A lower bound from overlapping impurity models for a 13-site piece of the square lattice in the Hubbard model

The sites, with one orbital each, lie on a square grid:

 1   2   3   4   5
 6   7   8       9
    10  11      12  13

The 15 nearest-neighbour bonds are 1–2–3–4–5, 6–7–8, 10–11, 12–13, 1–6, 2–7, 3–8, 5–9, 7–10, 8–11 and 9–12. The Hamiltonian is H = −t Σ hᵢⱼ + U Σ nᵢ↑nᵢ↓, where hᵢⱼ = Σσ (c†ᵢσ cⱼσ + h.c.) hops along a bond. Here t = 1 and U = 4, so energies are in units of t.

We bound E₀, the lowest energy of this finite lattice model with 13 electrons, by writing H as small impurity models plus free electrons.

Bounds are rounded outwards (lower ones down, upper ones up). Gaps and their percentages come from the printed numbers.

The one-electron levels are ±2.724, ±1.797, ±1.414, ±1.339, ±0.748 and 0 (three times), so 13 free electrons leave an open shell, with three in the three orbitals at 0. The best determinant found gives −6.613 and a matrix-product state of bond dimension 320 gives E₀ ≤ −7.763. The difference, 1.150, serves as the correlation energy.

Let P be the spin-summed density matrix of free electrons at a temperature τ. For τ = 1, the best of seven tried for single sites, the chemical potential is 0.00 and the occupations, each rounded from its full value, are 1.88, 1.72, 1.61, 1.58, 1.36, 1.00 (×3), 0.64, 0.42, 0.39, 0.28 and 0.12. In P, site i is tied to just one other orbital, its bath fᵢ ∝ Σ Pᵢⱼcⱼ over j ≠ i. Since 4n↑n↓ = 2(n − 1)² + 2(n − 1), we take from H, for each site, the two-orbital piece 2(nᵢ − 1)² − vΣσ(c†ᵢσfᵢσ + h.c.), with fᵢ normalized. What remains has no interaction, and the lowest energies of all the parts add up to a lower bound, although the fᵢ overlap. A piece's lowest energy is 1 − √(1 + 4v²). Below, fᵢ is row i of 100P, rounded and without its smallest entries, for the first of the equivalent sites; v is tuned; and the slack is the piece's mean in the symmetry-averaged trial state less its bound.

sites | fᵢ ∝ | v | energy ≥ | slack
1, 11 | 39c₆ + 37c₂ − 6c₈ − 4c₁₀ − 2c₄ | 0.61 | −0.5775 | 0.150
2, 8 | 37c₁ + 35c₃ + 31c₇ − 6c₁₁ − 2c₅ | 0.62 | −0.5930 | 0.191
3 | 39c₄ + 35c₂ + 35c₈ − 6c₆ − 6c₁₀ − 3c₉ | 0.74 | −0.7862 | 0.162
4 | 41c₅ + 39c₃ − 4c₇ − 3c₁₂ − 2c₁ − 2c₁₁ | 0.59 | −0.5468 | 0.154
5 | 41c₄ + 41c₉ − 3c₁₃ − 2c₂ − 2c₈ | 0.62 | −0.5930 | 0.114
6, 10 | 39c₁ + 35c₇ − 6c₃ − 4c₁₁ | 0.55 | −0.4867 | 0.143
7 | 35c₆ + 35c₁₀ + 31c₂ + 31c₈ − 4c₄ | 0.74 | −0.7862 | 0.232
9 | 41c₅ + 40c₁₂ − 3c₃ | 0.57 | −0.5165 | 0.145
12 | 43c₁₃ + 40c₉ − 3c₄ | 0.72 | −0.7532 | 0.105
13 | 43c₁₂ − 3c₅ | 0.41 | −0.2933 | 0.059

The 13 pieces add up to at least −7.5896. H's one-body matrix less theirs has eigenvalues e = ±0.828, ±0.267, ±0.100, ±0.057, ±0.001, ±0.0002 and 0, and the remainder is Σ e(n − 1) over those orbitals. With 13 electrons Σ e(n − 1) is at least −2.507, so E₀ ≥ −2.507 − 7.5896 = −10.0966. The 13 pieces' slacks add up to 1.939, which is 83% of the 2.3336 between this and the upper bound.

With P unrounded, τ sets how far the baths reach. A piece can also be a bond with its baths (orthogonalized to it and each other), any one-body terms and tuned shares of U. Each bound is found and verified in about 0.2 s for sites and 1 s for bonds, and gaps are shares of the correlation energy.

τ | neighbours' share of Σ Pᵢⱼ², i ≠ j | E₀ ≥ from 13 sites | gap | E₀ ≥ from 15 bonds | gap
0.1 | 90% | −10.749 | 260% | −9.432 | 145%
0.2 | 91% | −10.679 | 254% | −9.372 | 140%
0.3 | 92% | −10.518 | 240% | −9.227 | 127%
0.5 | 95% | −10.235 | 215% | −8.928 | 101%
0.7 | 97% | −10.113 | 204% | −8.735 | 85%
1 | 99% | −10.101 | 203% | −8.603 | 73%
2 | 99.9% | −10.260 | 217% | −8.684 | 80%

Without baths, the bounds and gaps are −16.043 (720%) for sites, −13.530 (501%) for bonds, −10.807 (265%) for triples and −9.313 (135%) for connected sets of four. At best, −8.603 ≤ E₀ ≤ −7.763. At other U, the best of those temperatures give:

U | best determinant | E₀ ≤ | τ | E₀ ≥ from sites | gap | τ | E₀ ≥ from bonds | gap
0.5 | −14.5439 | −14.5910 | 0.1 | −15.1194 | 1122% | 0.3 | −14.8828 | 620%
1 | −13.077 | −13.268 | 0.2 | −14.243 | 510% | 0.5 | −13.787 | 272%
2 | −10.345 | −10.988 | 0.5 | −12.675 | 262% | 0.7 | −11.738 | 117%
8 | −3.620 | −4.603 | 2 | −6.660 | 209% | 2 | −5.205 | 61%